Weighted clusters for the mixed-field Ising antiferromagnet on the line graph of the martini lattice, J = (0.4, 0.2, 1), g = 0.5, h = 0.8

Spins 1/2 with Pauli matrices X, Y, Z sit on the infinite line graph of the martini lattice (a site on each of its bonds, with two sites joined if those bonds meet). Its 2D cell has six sites (A1 to A3, B1 to B3), and A2(1,−1) is A2 shifted by (1,−1) cells. Each cell's twelve bonds form three symmetry classes:
class 1, J₁ = 0.4: A1–B1, A1–B2, A2–B1, A2–B3, A3–B2, A3–B3 (making hexagons)
class 2, J₂ = 0.2: B1–B2, B1–B3, B2–B3 (making triangles)
class 3, J₃ = 1: A1–A2(1,−1), A1–A3(0,−1), A2–A3(−1,0) (making triangles)
H = Σ J ZᵢZⱼ − h Σ Xᵢ − g Σ Zᵢ counts each bond once, with g = 0.5 and h = 0.8. Bound the ground-state energy per site, e.

Bounds are rounded outwards (lower ones down, upper ones up). Unless stated otherwise, gaps and percentages come from the printed numbers.

Let z₁, z₂, z₃ be the means of ⟨ZZ⟩ over each class, x(A), x(B) those of ⟨X⟩ over each letter's sites and m(A), m(B) those of ⟨Z⟩ over each letter's sites. Then e = 0.4 z₁ + 0.1 z₂ + 0.5 z₃ − 0.4 x(A) − 0.4 x(B) − 0.25 m(A) − 0.25 m(B). A site's X term anticommutes with its half of its bonds plus its Z term, of norm 1.9 at an A site and 1.1 at a B site. Their squares add, so e ≥ −(1/2)√(0.8² + 1.9²) − (1/2)√(0.8² + 1.1²) ≥ −1.7109.

Any state bounds e from above. These repeat a unit along the given cell vectors, perhaps with commuting or disjoint gates on top, so that interval arithmetic can evaluate them on the infinite lattice.
optimized unit | repeated by | e ≤
18 unentangled spins | (1,1) (1,−2) | −0.9081
18 spins with 36 commuting gates exp(−iθSᶻSᶻ), one a bond, in local axes | (1,1) (1,−2) | −0.9745
one 16-site and one 8-site cluster | (2,−2) (1,1) | −0.9691
one 12-site cluster joined by three 4-site gates | (1,0) (1,−2) | −0.9847

For Anderson's cluster bound, spread one cell's total couplings, 2.4 for z₁, 0.6 for z₂, 3 for z₃, −2.4 for x(A), −2.4 for x(B), −1.5 for m(A) and −1.5 for m(B), over the matching terms in a cluster, to make an operator W. Averaged over its symmetry copies, ⟨W⟩ = 6e in the ground state, so e ≥ λ/6 for its lowest eigenvalue λ. The weights can be tuned, and other terms added with weights that cancel over equivalent places, since neither changes that average. These are five of 35 clusters tried with tuned weights, each the best trade-off of bound and simplicity in its size range, except IV, picked as a weaker contrast:
I, a class-1 bond with four of its five neighbours: A1, B1, B2, A3(0,−1), A2(1,−1), A2
II, A1 with its four neighbours and three further sites: A1, B1, B2, B3, A3(0,−1), A2(1,−1), A2, A3
III, a class-3 bond with its five neighbours and four further sites: A1, A2(1,−1), A3(0,−1), B2, B3(1,−1), B1, B1(1,−1), B3, B2(1,−1), A3, A3(1,−1)
IV, a triangle with four of its five neighbours and four further sites: A1, B1, B2, A3(0,−1), A2(1,−1), A2, A3, A2(1,0), A3(−1,0), A1(0,1), A1(−1,1)
V, a class-2 triangle with its three neighbours and six further sites: B1, B2, B3, A1, A2, A3, A1(0,1), A2(1,0), A3(−1,0), A3(0,−1), A1(−1,1), A2(1,−1)

The table has certified lower bounds on e, with the number of free weights in brackets. The gap is from a row's best bound to the best trial state's energy, relative to that energy's magnitude, 0.9847.
cluster | sites | bonds by class | equal weights | tuned weights | added pair terms | added three-site terms | gap | seconds
I | 6 | 3+1+3 | −1.0711 | −0.9989 (12) | −0.9938 (41) | −0.9936 (113) | 0.90% | 0.8
II | 8 | 6+3+3 | −1.0338 | −0.9939 (10) | −0.9901 (36) | −0.9900 (132) | 0.54% | 5
III | 11 | 8+6+3 | −1.0331 | −0.9915 (14) | −0.9887 (60) | not run | 0.41% | 11
IV | 11 | 4+1+9 | −1.1098 | −0.9957 (13) | −0.9900 (93) | not run | 0.54% | 15
V | 12 | 6+3+9 | −1.1057 | −0.9904 (3) | −0.9891 (7) | not run | 0.45% | 9
On III, tuned weights close 86% of the gap from −1.0331 and added pair terms 5.8%.

Number the sites of II from 1 to 8. Each row's terms share its weight evenly.
for | terms | equal weight | mean in a ground state of that W | tuned weight
z₁ | 1–2, 1–3 | 0.8 | −0.477 | 1.697
z₁ | 2–7, 3–8 | 0.8 | −0.214 | 0.648
z₁ | 4–7, 4–8 | 0.8 | −0.274 | 0.055
z₂ | 2–3 | 0.2 | 0.275 | 0.411
z₂ | 2–4, 3–4 | 0.4 | 0.153 | 0.189
z₃ | 1–5, 1–6 | 2 | −0.499 | 2.303
z₃ | 5–6 | 1 | 0.083 | 0.697
x(A) | 1 | −0.48 | 0.584 | −2.008
x(A) | 5, 6 | −0.96 | 0.774 | −0.377
x(A) | 7, 8 | −0.96 | 0.934 | −0.015
x(B) | 2, 3 | −1.6 | 0.795 | −2.4
x(B) | 4 | −0.8 | 0.877 | 0
m(A) | 1 | −0.3 | −0.642 | −0.929
m(A) | 5, 6 | −0.6 | 0.477 | −0.346
m(A) | 7, 8 | −0.6 | −0.077 | −0.225
m(B) | 2, 3 | −1 | 0.534 | −1.439
m(B) | 4 | −0.5 | 0.309 | −0.061
Equal weights let z₃ be −0.499 on 1–5 but 0.083 on the equivalent 5–6. Tuning gives these two terms the weights 1.2 and 0.70, and both means become −0.272 in a mixture of the tuned W's lowest states. With these rounded weights, interval Cholesky factorization proves W ≥ −5.9635, so e ≥ −0.9940. The table's −0.9939 comes from a separate certificate, with the weights tuned to seven decimals.

That optimum still tells apart operators that the lattice makes equivalent. Added terms equalize the sets (a), (b) and (c) in turn, each the best of up to four tried, using four of the 26 further free weights.
set | added terms | mean just before its turn | weight
(a) | Y₁Y₅, Y₁Y₆ | 0.311 | −0.161
(a) | Y₅Y₆ | 0.447 | 0.161
(b) | Z₁Z₄ | 0.030 | 0.033
(b) | Z₃Z₇, Z₂Z₈ | −0.067 | −0.033
(c) | Y₁Y₂, Y₁Y₃ | 0.176 | −0.251
(c) | Y₂Y₇, Y₃Y₈ | 0.201 | 0.231
(c) | Y₄Y₇, Y₄Y₈ | 0.218 | 0.02
The 17 earlier weights are now 1.34, 0.892, 0.168, 0.278, 0.322, 2.213, 0.787, −1.89, −0.424, −0.086, −2.288, −0.112, −0.809, −0.355, −0.336, −1.343, −0.157. With this rounding, W ≥ −5.9426, so e ≥ −0.9905, a gain of 0.0035. With unrounded weights, the three steps bring 78.5%, 6.0% and 15.5% of the gain. The table's −0.9901 comes from a separate certificate, with all 36 free weights tuned to seven decimals.

The best lower bound is the table's entry for III with added pair terms, whose certificate isn't printed. So −0.9887 ≤ e ≤ −0.9847, which is 0.0766 to 0.0806 below the unentangled state's −0.9081. Diagonalizing 12 sites with periods (1,0) (1,−2) gives an uncertified −0.9830, which the upper bound rules out for the infinite lattice.
uncertified mean | optimum of cluster III | best trial state | difference × coefficient in e
z₁ | −0.2057 | −0.1731 | 0.0130
z₂ | 0.0716 | 0.0554 | −0.0016
z₃ | −0.2675 | −0.2642 | 0.0017
x(A) | 0.8248 | 0.8377 | −0.0052
x(B) | 0.8951 | 0.9016 | −0.0026
m(A) | 0.0790 | 0.0775 | 0.0004
m(B) | 0.2883 | 0.2956 | −0.0018
The last column adds up to 0.0039, which differs from cluster III's gap of 0.0040 owing to rounding.

Retuning cluster III, without added terms, at other values of h gives these bounds, beside some of its uncertified means:
h | e ≥ | x(A) | x(B)
0.2 | −0.5547 | 0.38 | 0.63
0.4 | −0.6759 | 0.62 | 0.76
0.6 | −0.8256 | 0.75 | 0.84
1 | −1.1670 | 0.87 | 0.92
1.2 | −1.3483 | 0.90 | 0.94
1.6 | −1.7216 | 0.93 | 0.96
Used as a trial state at another h, the original ground state has energy e + (−0.5 x(A) − 0.5 x(B))(h − 0.8), which can't be below that row's bound. Since e ≤ −0.9847, h = 1.2 gives 0.5 x(A) + 0.5 x(B) ≤ (−1.3483 + 0.9847)/(−0.4) ≤ 0.909 and h = 0.6 gives 0.5 x(A) + 0.5 x(B) ≥ (−0.8256 + 0.9847)/0.2 ≥ 0.795.